²²Ne in the d5/2–s1/2–d3/2 shell model with a surface delta force, spin 0

²²Ne is modelled as two protons and four neutrons outside an inert ¹⁶O core, in the finite basis of the orbits 0d5/2, 1s1/2 and 0d3/2 at ε = 0, 0.9 and 5.1 MeV. They interact only through the surface delta force −4πA δ(Ω₁₂), with all radial integrals set to 1 and A = 0.8 MeV for pairs of isospin 0 and 0.7 MeV for isospin 1. Bound E, the lowest of the 216 levels with spin I = 0.

Bounds are rounded outwards (lower ones down, upper ones up). Gaps come from the printed numbers, and each set of other percentages is rounded to sum to 100%, counting any unlisted rest.

Diagonal elements of the interaction V, in MeV:
d5/2–d5/2, J = 0…5: −2.10, −1.30, −0.48, −0.73, −0.20, −1.14
d5/2–s1/2, J = 2, 3: −0.64, −1.60 (T = 0) and −0.84, 0 (T = 1)
d5/2–d3/2, J = 1…4: −2.88, −1.14, −0.59, −1.14 (T = 0) and 0, −0.24, 0, −0.80 (T = 1)
s1/2–s1/2, J = 0, 1: −0.70, −0.80
s1/2–d3/2, J = 1, 2: −1.60, −0.96 (T = 0) and 0, −0.56 (T = 1)
d3/2–d3/2, J = 0…3: −1.40, −0.96, −0.28, −0.96
Between J = 0 pairs in d5/2, s1/2, d3/2, V ≈ [−2.10, −1.21, −1.71; −1.21, −0.70, −0.99; −1.71, −0.99, −1.40].

Average over all determinants of protons (d5/2)², neutrons (d5/2)⁴. Pair counts times means of the unrounded V, isospin 0 then 1, are (14/3)·(−1.029) + (31/3)·(−0.420) for d5/2–d5/2. With Σε = 0, this centroid, taken without regard to spin, is −9.14.

H is the sum over 15 pairs of V + (ε₁ + ε₂)/5, whose lowest eigenvalues, with their (J, T), are at least −4.123 (1, 0), −3.634 (0, 1), −2.507 (3, 0) and −1.924 (2, 0). So E ≥ 15·(−4.123) ≥ −61.85. By Yang's bound one pair state holds at most 6·20/(2·24) = 5/2 pairs, so filling the multiplets gives E ≥ (15/2)·(−4.123) + (15/2)·(−3.634) ≥ −58.18.

Minimizing ⟨H⟩ over two-body density matrices that obey necessary conditions gives a lower bound. Coupled to good angular momentum, the matrix has 63 entries, with ⟨I²⟩ = 0 and ⟨T²⟩ ≥ 2. D, Q and G require ⟨O†O⟩ ≥ 0 for O = aa, a†a† and a†a, and T1 and T2 require ⟨O†O + OO†⟩ ≥ 0 for a†a†a† and a†a†a, in blocks labelled by the rank and isospin of O. Where a row's optimum clearly violates a block not yet imposed, one is named. The last row gives up isospin averaging, to fix exactly Z = 2 valence protons.
conditions | blocks, largest size | E ≥ | gap | violated eigenvalue | time
D | 10, 5 | −40.35 | 221% | G(1, 0): −1.4 | 30 ms
DQ | 20, 5 | −40.35 | 221% | G(1, 0): −1.4 | 40 ms
DG | 22, 8 | −23.65 | 49% | T2(5/2, 1/2): −0.12 | 0.1 s
DQG | 32, 8 | −23.65 | 49% | T2(5/2, 1/2): −0.12 | 0.1 s
+T1 | 45, 22 | −23.65 | 49% | T2(5/2, 1/2): −0.12 | 0.2 s
+T2 | 60, 66 | −20.46 | 17% | – | 1 s
+sharp Z | 64, 130 | −19.39 | 5.6% | – | 18 s
From above, diagonalization (4,206 states, 0.2 s) gives −18.85. So −19.39 ≤ E ≤ −18.85 MeV, with the lower bound from the +sharp Z row, whose own certificate isn't printed. Gaps to that upper bound are shares of 9.71 MeV, the trial state's gain below the centroid.

In the trial state, the DQG certificate's squares make up its gap of 4.80 MeV (G 74%, D 26%). Of its 12 G blocks, these matter most. Listed, from unrounded values, are the lowest eigenvalue at the DQ optimum, the MeV lost if the block is dropped, its squares' value in the trial state, and the main transitions in its leading square (where that is well determined).
block | eigenvalue | loss | value | transitions
(1, 0) | −1.36 | 1.9 | 0.13 | –
(3, 0) | −0.81 | 1.4 | 0.78 | 30% d5/2→s1/2, 26% d3/2→d5/2, 24% s1/2→d5/2
(2, 1) | −0.11 | 0.58 | 1.06 | 38% d3/2→s1/2, 20% d3/2→d5/2, 18% s1/2→d5/2
(2, 0) | −0.81 | 0.55 | 0.41 | 48% d3/2→s1/2, 32% d3/2→d5/2, 12% s1/2→d3/2
(1, 1) | −0.53 | 0.19 | 0.66 | 54% d3/2→d5/2, 15% d5/2→d5/2, 13% s1/2→s1/2
(3, 1) | −0.07 | 0.019 | 0.47 | 29% d5/2→s1/2, 28% d5/2→d5/2, 25% s1/2→d5/2

The orbits' occupations (uncertified), and the number of pairs in the fullest J = 0 isotriplet:
optimum | d5/2 | s1/2 | d3/2 | pairs
DQ | 3.82 | 1.36 | 0.82 | 10.00
DQG | 3.83 | 1.39 | 0.78 | 1.81
+T1 | 3.83 | 1.39 | 0.78 | 1.81
+T2 | 4.25 | 1.27 | 0.48 | 1.60
diagonalization | 4.48 | 1.15 | 0.36 | 1.84

With ⟨H⟩ ≤ −18.85 added, the last rung proves that the lowest state has, on average, 3.71 to 5.13 nucleons in d5/2, 0.57 to 1.85 in s1/2 and 0.12 to 0.78 in d3/2. So d5/2 holds at least 0.87 fewer than the 6 of simple filling.